The vorticity at which a superconducting ring nucleates in a non-uniform field

The linearized Ginzburg–Landau operator H = (−i∇ − A)² acts on the continuum ring 1/2 < r < 1, with ∂ψ/∂r = 0 at r = 1/2 and ∂ψ/∂r = 0 at r = 1. The field is B = 8 − 16r², in the hole too, plus a line of 0.5 flux quanta at the centre, so A_φ = 0.5/r + 4r − 4r³. Which angular factor e^(imφ) has the lowest level E, and what is E?

Bounds are rounded outwards (lower ones down, upper ones up). Gaps come from the printed numbers.

The enclosed flux is Φ = 0.5 + 4r² − 4r⁴ quanta, and sector m has the potential (m − Φ)²/r². Since 0.5 ≤ Φ ≤ 1.5, any m < 0 or m > 2 has a higher potential everywhere than the nearer of those two, and can't be lowest. Put r = 1/2 + ½x and call the radial function f(x). For f > 0 obeying the boundary conditions, a sector's lowest level lies within the range of Hf/f (Barta). When its numerator and denominator are expanded in x^j(1 − x)^(n − j), with n the larger degree, Hf/f is a weighted mean of the ratios of their coefficients. Numerical solutions suggest separating the sectors at 0.7.

m = 1: Hf = [−(16 + 32x + 16x²)f″ − (16 + 16x)f′ + (1 + 8x + 12x² − 24x³ − 30x⁴ + 8x⁵ + 20x⁶ + 8x⁷ + x⁸)f]/(4 + 8x + 4x²), with f′(1) = 0 and f′(0) = 0.
  f = 1, f′ = 0,
  Hf/f = (1 + 8x + 12x² − 24x³ − 30x⁴ + 8x⁵ + 20x⁶ + 8x⁷ + x⁸)/(4 + 8x + 4x²).
The ratios are 1/4 ≈ 0.25, 16/40 ≈ 0.40, 96/172 ≈ 0.56, 272/416 ≈ 0.65, 380/620 ≈ 0.61, 224/584 ≈ 0.38, 0/340 ≈ 0.00, −32/112 ≈ −0.29, 4/16 ≈ 0.25, all below 0.7.

m = 0: Hf = [−(16 + 32x + 16x²)f″ − (16 + 16x)f′ + (25 + 40x − 4x² − 56x³ − 38x⁴ + 8x⁵ + 20x⁶ + 8x⁷ + x⁸)f]/(4 + 8x + 4x²).
  f = 5 + 3x² − 2x³, f′ = 6x − 6x²,
  Hf/f = (29 + 104x + 343x² + 78x³ − 282x⁴ − 120x⁵ + 98x⁶ + 140x⁷ + 49x⁸ − 16x⁹ − 13x¹⁰ − 2x¹¹)/(20 + 40x + 32x² + 16x³ − 4x⁴ − 8x⁵).
The ratios are 29/20 ≈ 1.45, 423/260 ≈ 1.63, 2978/1532 ≈ 1.94, 12630/5404 ≈ 2.34, 34740/12676 ≈ 2.74, 64140/20740 ≈ 3.09, 80648/24116 ≈ 3.34, 69048/19892 ≈ 3.47, 39764/11384 ≈ 3.49, 15036/4296 ≈ 3.50, 3528/960 ≈ 3.68, 408/96 ≈ 4.25, all above 0.7.

m = 2: Hf = [−(16 + 32x + 16x²)f″ − (16 + 16x)f′ + (9 − 24x + 28x² + 8x³ − 22x⁴ + 8x⁵ + 20x⁶ + 8x⁷ + x⁸)f]/(4 + 8x + 4x²).
  f = 8 + x² − 2x³ + x⁴, f′ = 2x − 6x² + 4x³,
  Hf/f = (40 − 96x + 457x² − 138x³ − 347x⁴ − 8x⁵ + 150x⁶ + 124x⁷ − 10x⁸ − 24x⁹ + 5x¹⁰ + 6x¹¹ + x¹²)/(32 + 64x + 36x² − 8x⁴ + 4x⁶).
The ratios are 40/32 ≈ 1.25, 384/448 ≈ 0.86, 2041/2852 ≈ 0.72, 7952/10920 ≈ 0.73, 22936/28012 ≈ 0.82, 47088/50720 ≈ 0.93, 67364/66476 ≈ 1.01, 66528/63560 ≈ 1.05, 44992/44020 ≈ 1.02, 20672/21552 ≈ 0.96, 6436/7088 ≈ 0.91, 1344/1408 ≈ 0.95, 160/128 ≈ 1.25, all above 0.7.

So the ground state has m = 1. Polynomials fitted to flatten Hf/f about the numerical energies, checked exactly, for it and for m = 2, which lies about 0.696 higher:
degree | E ≥ | E ≤ | m = 2 level ≥ | ≤ | E's gap/splitting | seconds
3 | 0.08 | 0.46 | 0.4 | 2.3 | 0.55 | 0.01
4 | 0.09 | 0.49 | 0.82 | 1.15 | 0.57 | 0.02
6 | 0.2705 | 0.2774 | 0.958 | 0.983 | 0.0099 | 0.02
8 | 0.27382 | 0.27402 | 0.9691 | 0.9707 | 2.9e-4 | 0.03
11 | 0.2739171 | 0.2739199 | 0.969872 | 0.969893 | 4.0e-6 | 0.05

The candidate sectors' lowest levels are about 3.190 (m = 0), 0.274 (m = 1) and 0.970 (m = 2).

The lowest sector as B is scaled, with the flux line fixed:
factor | m | lower | upper
0.3 | 1 | 0.1302 | 0.1303
0.55 | 1 | 0.0340 | 0.0341
0.85 | 1 | 0.1352 | 0.1353
1 | 1 | 0.2739 | 0.2740
1.1 | 1 | 0.3986 | 0.3987
So E is lower at factor 0.55 than at 0.3, although the field is stronger.